The lowest energy per electron in the attractive Hubbard model on the square bilayer

Spin-½ electrons move on an infinite two-dimensional lattice with sites A and B in each cell. Each cell's bonds, with the far end's cell offset in brackets, are of two types:
  α: A–A(1,0), B–B(1,0), A–A(0,1), B–B(0,1)
  β (between the layers): A–B
Each site has five bonds.

  H = −Σ_bonds t T_ij + Σ_sites U d_i,

with T_ij = Σ_σ (c†_iσ c_jσ + h.c.), n_i = n_i↑ + n_i↓ and d_i = n_i↑ n_i↓. Here t = 1 and U = −3. What is the least x = x_c for which H + xN ≥ 0 at every electron number N? Then −x_c is the infimum of the energy per electron.

Bounds are rounded outwards (lower ones down, upper ones up), and Lanczos's values of Δ up. Percentages come from the printed bounds.

A lower bound on x_c. A pair of energy Δ shows that x_c ≥ −Δ/2. At wave vector k the one-electron levels solve ε² + (4 cos k₁ + 4 cos k₂)ε + 3 + 2 cos 2k₁ + 4 cos(k₁ + k₂) + 4 cos(k₁ − k₂) + 2 cos 2k₂ = 0. Apply c†_A↑ c†_A↓ + c†_B↑ c†_B↓, summed over the cells R with phase exp(ik·R) at k = (0, 0), to the empty lattice. Lanczos's recursion from this state has the diagonal elements −3, 0, 0, 0, 0 and squared couplings 20, 28.8, 428/15, 7780/321. Two vectors give Δ = −1.5 − √(2.25 + 20) ≤ −6.2169, and further ones −7.8252, −8.7414 and −9.1891.
A larger basis has every configuration, up to translation, that H reaches in a few steps from a pair within one site. With 132 of them, the lowest Δ is about −9.232 at k = (0, 0), −8.231 at (0, π/2), −6.382 at (0, π), −8.308 at (π/3, π/3), −5.862 at (2π/3, 2π/3), −5.408 at (π, π/2) and −4.000 at (π, π). At k = (0, 0) the proved bounds are:
steps | configurations | x_c is at least
1 | 12 | 3.1084
2 | 36 | 3.9140
3 | 76 | 4.3785
4 | 132 | 4.6160
6 | 292 | 4.8180
9 | 652 | 4.9174
10 | 804 | 4.9331
One electron at k = (0, 0) has energy at most −5.0000, so x_c ≥ 5, which is better.

An upper bound. Spread the terms of one cell of H + xN over equivalent places in a cluster operator h, or in several (I, II, …). The whole is then a positive sum of symmetric copies of these, so if the empty state is lowest in each, it is an exact ground state. The table has the least x for which this was proved, with each type of term's total shared equally and with the shares optimized. In equal sharing, each of several clusters counts once for every symmetric copy that it has per cell. All sites are equivalent. Sites are named by position, so B10 is site B of cell (1,0).
row | sites | bonds | equal weights | optimized | excess over 5 | seconds
(a) | A00 B00; A00 A01 | 1β; 1α | 5.806 | 5.806 | 16% | <0.1
(b) | A00 B00 A01 | 1α 1β | 6.946 | 5.571 | 11% | <0.1
(c) | A00 B00 A01 B01 | 2α 2β | 5.488 | 5.488 | 9.8% | <0.1
(d) | A00 B00 A01 A10 | 2α 1β | 6.594 | 5.447 | 8.9% | <0.1
(e) | A00 B00 A01 B01 A10 | 3α 2β | 5.787 | 5.379 | 7.6% | 0.2
(f) | A00 A01 B01 A02 A11 | 3α 1β | 6.828 | 5.367 | 7.3% | 0.1
(g) | A00 B00 A01 B01 A10 B10 | 4α 3β | 5.616 | 5.332 | 6.6% | 0.2
(h) | A01 A10 A11 B11 A12 A21 | 4α 1β | 7.217 | 5.312 | 6.2% | 0.2
(i) | A00 B00 A01 B01 A10 B10 A11 | 6α 3β | 5.542 | 5.285 | 5.7% | 1
(j) | A01 B01 A10 A11 B11 A12 A21 | 5α 2β | 6.609 | 5.275 | 5.5% | 1
(k) | A00 B00 A01 B01 A10 B10 A11 B11 | 8α 4β | 5.258 | 5.258 | 5.2% | 2
(l) | A01 B01 A10 A11 B11 A12 A21 B21 | 6α 3β | 6.349 | 5.248 | 5.0% | 4

Row (a), with sites numbered from 1 as listed, has bonds β 12 in I and α 12 in II. At x = 5.81, take
  h on I = −T_12 − 1.2(d_1 + d_2)/2 + 2.324(n_1 + n_2)/2.
  h on II = −4 T_12 − 4.8(d_1 + d_2)/2 + 9.296(n_1 + n_2)/2.
With 1, 2, … electrons the lowest levels are all positive: about 0.16, 0.002, 1.89, 3.45 on I; 0.65, 0.007, 7.54, 13.79 on II. So x_c ≤ 5.81. The table's 5.806 has a separate certificate, not shown, with less rounded coefficients.

Row (b) has bonds α 13, β 12. At x = 5.58, take
  h = −4 T_13 − T_12 − 4.11 d_1 + 0.856 d_2 − 2.746 d_3 + 6.132 n_1 + 0.379 n_2 + 4.649 n_3.
The levels are all positive: about 0.006, 0.01, 0.91, 2.27, 10.25, 16.32. So x_c ≤ 5.58. The table's 5.571 has a separate certificate.

Row (e) has bonds α 13 15 24, β 12 34. At x = 5.38, take
  h = −2.167 T_13 − 1.853 T_15 + 0.02 T_24 − 0.761 T_12 − 0.239 T_34 − 3.516 d_1 − 0.382 d_2 − 1.396 d_3 + 0.207 d_4 − 0.913 d_5 + 5.481 n_1 + 0.711 n_2 + 2.59 n_3 + 0.053 n_4 + 1.925 n_5.
The levels are all positive: about 0.0005, 0.001, 0.09, 0.34, 1.13, 1.68, 3.57, 4.85, 11.01, 15.52. So x_c ≤ 5.38. The table's 5.379 has a separate certificate.

Row (g) has bonds α 13 15 24 26, β 12 34 56. At x = 5.34, take
  h = −4(T_13 + T_15 + T_24 + T_26)/4 − 0.878 T_12 − 0.122(T_34 + T_56)/2 − 4.211(d_1 + d_2)/2 − 1.789(d_3 + d_4 + d_5 + d_6)/4 + 6.448(n_1 + n_2)/2 + 4.232(n_3 + n_4 + n_5 + n_6)/4.
The levels are all positive: about 0.10, 0.005, 0.45, 0.74, 1.58, 2.26, 3.15, 3.88, 6.59, 8.78, 12.46, 15.36. So x_c ≤ 5.34. The table's 5.332 has a separate certificate.

Row (l) is best, and equal weights reach only 5.258. Result: 5 ≤ x_c ≤ 5.248. So no larger complex can lie more than 0.248 per electron below the best of the trial states. The upper bound comes from row (l), by a separate certificate that is not shown.